Three strictly correlated electrons in a dome-shaped cloud with a power-law core

In continuous three-dimensional space, three electrons have a density ρ that is the sum of a part ∝ (1 + r²/4)⁻⁵, holding 2, and a part ∝ (1 − r²/16) for r < 4, holding 1. Pairs at distance d repel with w = 1/d. V is the least mean repulsion of any plan, a joint distribution of the 3 positions with density ρ.

Bounds on V are rounded outwards (lower ones down, upper ones up), and percentages come from the printed numbers.

A first bound uses only ∫r²ρ = 2·2.4 + 1·(48/7) = 408/35. As Σ_{i<j} d² = 3Σ|r_i|² − |Σr_i|², the mean d² of the 3 pairs is at most 1·(408/35) ≈ 11.7, and since w is falling and convex in d², V is at least 3 times w at that d²: V ≥ 0.87.

Upper bounds. The mean number N(r) within r is 1, 2 at r = 1.17, 2.07. Cut ρ into 1200 thin shells of equal weight, deal them into 400 equally likely configurations, optimize each one's angles and rotate it at random. Placing electrons at N(r) = t, 1 + t, 2 + t for 0 < t < 1 gives V ≤ 1.06924, the zigzag t, 2 − t, 2 + t gives 1.03746, and annealing the deal gives 1.03409 (1 s).

Lower bounds. Suppose w ≥ g = u(r) + u(r′) + Σ_{l≤L} K_l(r, r′) P_l(cos θ) at all radii and mutual angles θ, where each kernel K_l is positive semidefinite. Summed over all pairs and self-pairs, its term is a sum of squared multipole moments, which average at least those of ρ (zero for l > 0). So V ≥ 2∫ρu + ½∬ρρK₀ − ½Σ∫ρK_l(r, r). A semidefinite program finds g in 18 radial splines, and interval arithmetic checks it everywhere, lowering it slightly where needed. Gaps to the best plan are relative to its repulsion:
L | unknowns | V ≥ | gap | time | g at r = r′ = 1.6
0 | 171 | 0.93007 | 10% | 4 s | 0.312
1 | 342 | 1.03345 | 0.062% | 5 s | 0.421 + 0.121 cos θ
2 | 513 | 1.03351 | 0.056% | 7 s | 0.421 + 0.121 cos θ
3 | 684 | no gain | 0.056% | 9 s | 0.421 + 0.121 cos θ
Terms of g under 0.0005 in size are left out.

So 1.03351 ≤ V ≤ 1.03409. What follows is uncertified.

The bound's derivative approximates the Kantorovich potential v = δV/δρ; a trap −v would balance the repulsion. The last three columns are averages over the best plan, for an electron at r and for the count within r:
r | N(r) | ρ | v − v(3.3) | r² × outward force | distance to nearest neighbour | count's variance
0.56 | 0.20 | 0.23 | 0.583 | 0.06 | 2.3 | 0.16
0.9 | 0.61 | 0.14 | 0.507 | 0.20 | 2.1 | 0.24
1.1 | 0.89 | 0.095 | 0.457 | 0.31 | 2.1 | 0.18
1.3 | 1.18 | 0.064 | 0.406 | 0.44 | 2.2 | 0.27
1.6 | 1.55 | 0.035 | 0.329 | 0.64 | 2.4 | 0.26
1.8 | 1.76 | 0.024 | 0.280 | 0.78 | 2.5 | 0.44
2.2 | 2.11 | 0.013 | 0.190 | 1.03 | 2.5 | 0.35
2.6 | 2.39 | 0.0077 | 0.111 | 1.23 | 2.7 | 0.25
3.3 | 2.79 | 0.0034 | 0 | 1.49 | 3.6 | 0.17

How closely the rounded series for g follow w at r = r′ = 1.6:
θ | w | L = 1 | L = 2
15° | 2.394 | 0.538 | 0.538
30° | 1.207 | 0.526 | 0.526
45° | 0.817 | 0.507 | 0.507
60° | 0.625 | 0.482 | 0.482
75° | 0.513 | 0.452 | 0.452
90° | 0.442 | 0.421 | 0.421
105° | 0.394 | 0.390 | 0.390
120° | 0.361 | 0.361 | 0.361
150° | 0.324 | 0.316 | 0.316
180° | 0.312 | 0.300 | 0.300

Each program's dual is a relaxed pair distribution. In any plan 3 + 2⟨Σ_{i<j} P_l(cos θ)⟩ is a mean square, but these distributions need to keep it nonnegative only for l ≤ L:
l | L = 1 | L = 2 | plan
1 | 0.1 | 0.1 | 0.1
2 | 2.5 | 2.5 | 2.5
3 | 5 | 5 | 5
4 | 1.9 | 1.9 | 2.4
5 | 3 | 3 | 2.5
6 | 4 | 4 | 3

Some of the plan's configurations, as radii and angles from the outermost, with their repulsion before rounding:
2.4 at 0°, 2.3 at 130°, 0.44 at 113°: repulsion 1.02
2.2 at 0°, 2.1 at 121°, 0.66 at 118°: repulsion 1.07
2.9 at 0°, 1.5 at 115°, 0.82 at 102°: repulsion 1.03
3.6 at 0°, 1.2 at 107°, 0.97 at 100°: repulsion 0.976
3.7 at 0°, 1.1 at 105°, 1.0 at 102°: repulsion 0.970